Exactly solvable pieces for the spin-1/2 Heisenberg model on the Union Jack lattice with centred triangles, J = (1, 1, 1, 1)

Spins 1/2 sit on the infinite Union Jack lattice with centred triangles. Its 2D cell has six sites (A, B, C1 to C4), and A(1,0) is A shifted by (1,0) cells. Each cell's 18 bonds form four symmetry classes:
class 1, J₁ = 1: A–A(1,0), A–A(0,1) (making a connected net)
class 2, J₂ = 1: A–B, A–B(1,0), A–B(0,−1), A–B(1,−1) (making a connected net)
class 3, J₃ = 1: A–C1, A–C1(1,0), A–C2, A–C2(1,0), A–C3, A–C3(0,−1), A–C4, A–C4(0,−1) (spokes, making a connected net)
class 4, J₄ = 1: B–C1(0,1), B–C2, B–C3, B–C4(−1,0) (spokes, making four-arm stars)
H = Σ J Sᵢ·Sⱼ counts each bond once, with ħ = 1. Bound the ground-state energy per site, e.

Decimal bounds are rounded outwards (lower ones down, upper ones up). Gaps and percentages come from the printed numbers.

Let cₖ be the mean of ⟨S·S⟩ over class k. The classes have 1/3, 2/3, 4/3 and 2/3 bonds per site, so e = (1/3)c₁ + (2/3)c₂ + (4/3)c₃ + (2/3)c₄. An operator inequality on a small piece, averaged over its symmetry copies, constrains c₁, c₂, c₃ and c₄ in any state. Minimizing e under such constraints gives a lower bound. A piece's sites are numbered as listed, and a sum of spins shares its letter with its quantum number.

Single bonds allow −3/4 ≤ c₁, c₂, c₃, c₄ ≤ 1/4, so e ≥ −9/4, with the optimum c = (−3/4, −3/4, −3/4, −3/4).

Stars.
(a) On the eight-arm star {A, C1, C2, C3, C4, C1(1,0), C2(1,0), C3(0,−1), C4(0,−1)}, K = S₂+…+S₉ and T = S₁+K give S₁·K = (1/2)T(T+1) − (1/2)K(K+1) − 3/8, with minimum −5/2 at (K, T) = (4, 7/2) (next −2 at (3, 5/2), then −3/2 at (2, 3/2)). Its eight bonds of class 3 give 8c₃ ≥ −5/2, which the last optimum's −6 violates.
(b) The eight-arm star {B, A, C2, C3, A(−1,0), A(0,1), C1(0,1), C4(−1,0), A(−1,1)} has the levels of (a). Its bonds 1–2, 1–5, 1–6, 1–9 (class 2) and 1–3, 1–4, 1–7, 1–8 (class 4) give 4c₂ + 4c₄ ≥ −5/2, which the last optimum's −6 violates.
(c) On the twelve-arm star {A, C1, C2, C3, C4, A(1,0), A(−1,0), A(0,1), A(0,−1), C1(1,0), C2(1,0), C3(0,−1), C4(0,−1)}, K = S₂+…+S₁₃ and T = S₁+K give S₁·K = (1/2)T(T+1) − (1/2)K(K+1) − 3/8, with minimum −7/2 at (K, T) = (6, 11/2) (next −3 at (5, 9/2), then −5/2 at (4, 7/2)). Its four class-1 and eight class-3 bonds give 4c₁ + 8c₃ ≥ −7/2, which the last optimum's −9 violates.
By (a), (b) and (c), e = (1/12)(8c₃) + (1/6)(4c₂ + 4c₄) + (1/12)(4c₁ + 8c₃) ≥ −5/24 − 5/12 − 7/24 = −11/12, now at c = (−1/4, −1/4, −5/16, −3/8).

Simplices.
(d) On the triangle {A, B, C3}, T = S₁+S₂+S₃ gives S₁·S₂ + S₁·S₃ + S₂·S₃ = (1/2)T(T+1) − 9/8, with minimum −3/4 at T = 1/2 (next 3/4 at 3/2). Its bonds 1–2 (class 2), 1–3 (class 3) and 2–3 (class 4) give c₂ + c₃ + c₄ ≥ −3/4, which the last optimum's −15/16 violates.
(e) The triangle {A, C1, A(−1,0)} has the levels of (d). Its bonds 1–3 (class 1) and 1–2, 2–3 (class 3) give c₁ + 2c₃ ≥ −3/4, which the last optimum's −7/8 violates.
By (d) and (e), e = (2/3)(c₂ + c₃ + c₄) + (1/3)(c₁ + 2c₃) ≥ −1/2 − 1/4 = −3/4, now at c = (−1/6, −7/24, −7/24, −1/6).

Complete multipartite pieces gain nothing, as c = (−1/6, −7/24, −7/24, −1/6) still satisfies all 12 inequalities kept for these pieces, which aren't listed here.

Pieces with weighted inner bonds.
(f) On the 5-site piece {A, B, C3, C2, A(−1,0)}, K = S₄+S₅, L = S₃+K and T = S₁+S₂+L give 2(S₁·S₂ + S₁·L + S₂·L) + 3S₄·S₅ = T(T+1) − L(L+1) + (3/2)K(K+1) − 15/4, with minimum −15/4 at (K, L, T) = (0, 1/2, 1/2) and (1, 3/2, 1/2) (next −3/4). Its bonds 1–5 (class 1), 1–2, 2–5 (class 2), 1–3, 1–4, 4–5 (class 3) and 2–3, 2–4 (class 4), counted with their weights, give 2c₁ + 4c₂ + 7c₃ + 4c₄ ≥ −15/4, which the last optimum's −101/24 violates.
By (a) and (f), e = (1/48)(8c₃) + (1/6)(2c₁ + 4c₂ + 7c₃ + 4c₄) ≥ −5/96 − 5/8 = −65/96, now at c = (−3/32, −1/32, −5/16, −5/16).

Trial states give upper bounds.
Point the spins in a plane, with A at 0°, B at 105°, C1 at 210°, C2 at 210°, C3 at 210°, C4 at 210° in every cell. Then c₁ = (1/4)cos 0°, c₂ = (1/4)cos 105°, c₃ = (1/4)cos 150° and c₄ = (1/4)cos 105°, so e ≤ −0.2916.
Put C1, C2, C3 and C4 down and A and B up in every cell. Then 0 of 2, 0 of 4, 8 of 8 and 4 of 4 bonds are antiparallel, so c = (1/4, 1/4, −1/4, −1/4) and e ≤ −1/4 = −0.25.
On each antiparallel bond, with i up and j down, now apply exp(−2iθ SˣᵢSʸⱼ), and write s = sin θ, u = cos θ. These gates commute, and a partner of spin S shortens a site's mean spin by u^(2S). Summing 2S over a site's partners gives m = 8 (A), 4 (B) and 3 (C1, C2, C3, C4). With g = uᵐ⁻¹, a gated bond's ⟨S·S⟩ is multiplied by gᵢgⱼ + s(gᵢ + gⱼ), and any other's by u^(2S) for each partner that its ends don't share:
  c₁ = (1/4)u¹²
  c₂ = (1/4)u⁸
  c₃ = −(1/4)u⁹ − (1/4)su² − (1/4)su⁷
  c₄ = −(1/4)u⁵ − (1/4)su² − (1/4)su³
At s = 0.35, c ≈ (0.1141, 0.1482, −0.2710, −0.3290) and e ≤ −0.4438.
Or isolate the bond {A, C1} and the three-arm star {B, C2, C3, C4(−1,0)}, repeated in every cell. Rotation-averaged ground states make all other bonds vanish. On {B, C2, C3, C4(−1,0)}, K = S₂+S₃+S₄ and T = S₁+K give S₁·K = (1/2)T(T+1) − (1/2)K(K+1) − 3/8, with minimum −5/4 at (K, T) = (3/2, 1). So e ≤ (−3/4 − 5/4)/6 = −1/3 < −0.3333.

Each row keeps the pieces above it, except in the last column. Gaps run from the exact fractions above to the −0.4438 of the gated state, relative to its magnitude.
pieces added | inequalities kept for these pieces (the strongest for each left side) | e ≥ | gap | e ≥ from these and single bonds
single bonds | 8 | −2.2500 | 407% | −2.2500
stars | 17 | −0.9167 | 107% | −0.9167
simplices | 4 | −0.7500 | 69% | −0.7500
complete multipartite pieces | 12 | −0.7500 | 69% | −1.2500
pieces with weighted inner bonds | 110 | −0.6771 | 53% | −0.6786
The last column also rests on:
  c₁ + c₂ + 2c₃ + 2c₄ ≥ −5/2, from equal weights on the complete bipartite graph of 2 + 3 sites {A, B, C2, C3, A(−1,0)}
  2c₂ + 4c₃ ≥ −5/2, from equal weights on the complete bipartite graph of 2 + 3 sites {A, A(1,0), B(1,0), C1(1,0), C2(1,0)}
  c₁ + 2c₂ + 6c₃ + 3c₄ ≥ −3, from weights 3 (1–2, 1–3, 1–4) and 1 (2–3, 2–4, 3–4) on the tetrahedron {C1, A, A(−1,0), B(0,−1)}
  2c₁ + 4c₂ + 8c₃ + 3c₄ ≥ −15/4, from weights 3 (4–5) and 2 (1–2, 1–3, 1–4, 1–5, 2–3, 2–4, 2–5) on the 5-site piece {A, A(1,0), C1(1,0), B(1,0), C2(1,0)}
  for complete multipartite pieces, e = (1/3)(c₁ + c₂ + 2c₃ + 2c₄) + (1/6)(2c₂ + 4c₃) ≥ −5/6 − 5/12 = −5/4
  for pieces with weighted inner bonds, e = (1/21)(c₁ + 2c₂ + 6c₃ + 3c₄) + (2/21)(2c₁ + 4c₂ + 7c₃ + 4c₄) + (1/21)(2c₁ + 4c₂ + 8c₃ + 3c₄) ≥ −1/7 − 5/14 − 5/28 = −19/28
Of the inequalities kept in all rows together, 133 aren't printed above, as no bound in the table needs them.

So −0.6771 ≤ e ≤ −0.4438. The gated state leaves slack 0.3320 in (a) and 1.3580 in (f). Multiplied by 1/48 and 1/6, that is 3% and 97% of the gap of 0.2333. With e ≤ −0.4438, single bonds and the lettered inequalities force −0.313 ≤ c₃ ≤ 0.168.

Varying J₃ alone also uses:
  4c₁ ≥ −3/2, from equal weights on the four-arm star {A, A(1,0), A(−1,0), A(0,1), A(0,−1)}
  4c₄ ≥ −3/2, from equal weights on the four-arm star {B, C2, C3, C1(0,1), C4(−1,0)}
  2c₁ + 3c₂ + 4c₃ + 2c₄ ≥ −9/4, from weights 1 (1–2, 1–3, 1–4, 1–5, 1–6, 2–3, 2–4, 2–5, 2–6, 3–4, 5–6) on the 6-site piece {A, B, C2, A(−1,0), C3, A(0,1)}
  8c₂ + 4c₃ + 8c₄ ≥ −4, from weights 2 (1–2, 1–3, 1–4, 1–5, 1–6, 1–7, 1–8, 1–9) and 1 (2–3, 4–5, 6–7, 8–9) on the four-triangle windmill {B, A, C2, C3, A(0,1), A(−1,0), C4(−1,0), C1(0,1), A(−1,1)}
  4c₁ + 8c₂ + 8c₄ ≥ −5, from weights 2 (1–2, 1–3, 1–4, 1–5, 1–6, 1–7, 1–8, 1–9) and 1 (6–8, 6–9, 7–8, 7–9) on the 9-site piece {B, C2, C3, C1(0,1), C4(−1,0), A, A(−1,1), A(−1,0), A(0,1)}
The bound is then a broken line:
J₃ | optimal c | e ≥
0 to 1/4 | (−3/8, −1/12, −1/8, −17/48) | −5/12 − (1/6)J₃
1/4 to 9/16 | (−3/8, −1/20, −3/20, −3/8) | −49/120 − (1/5)J₃
9/16 to 7/8 | (−1/4, 0, −1/4, −3/8) | −1/3 − (1/3)J₃
7/8 to 2 | (−3/32, −1/32, −5/16, −5/16) | −25/96 − (5/12)J₃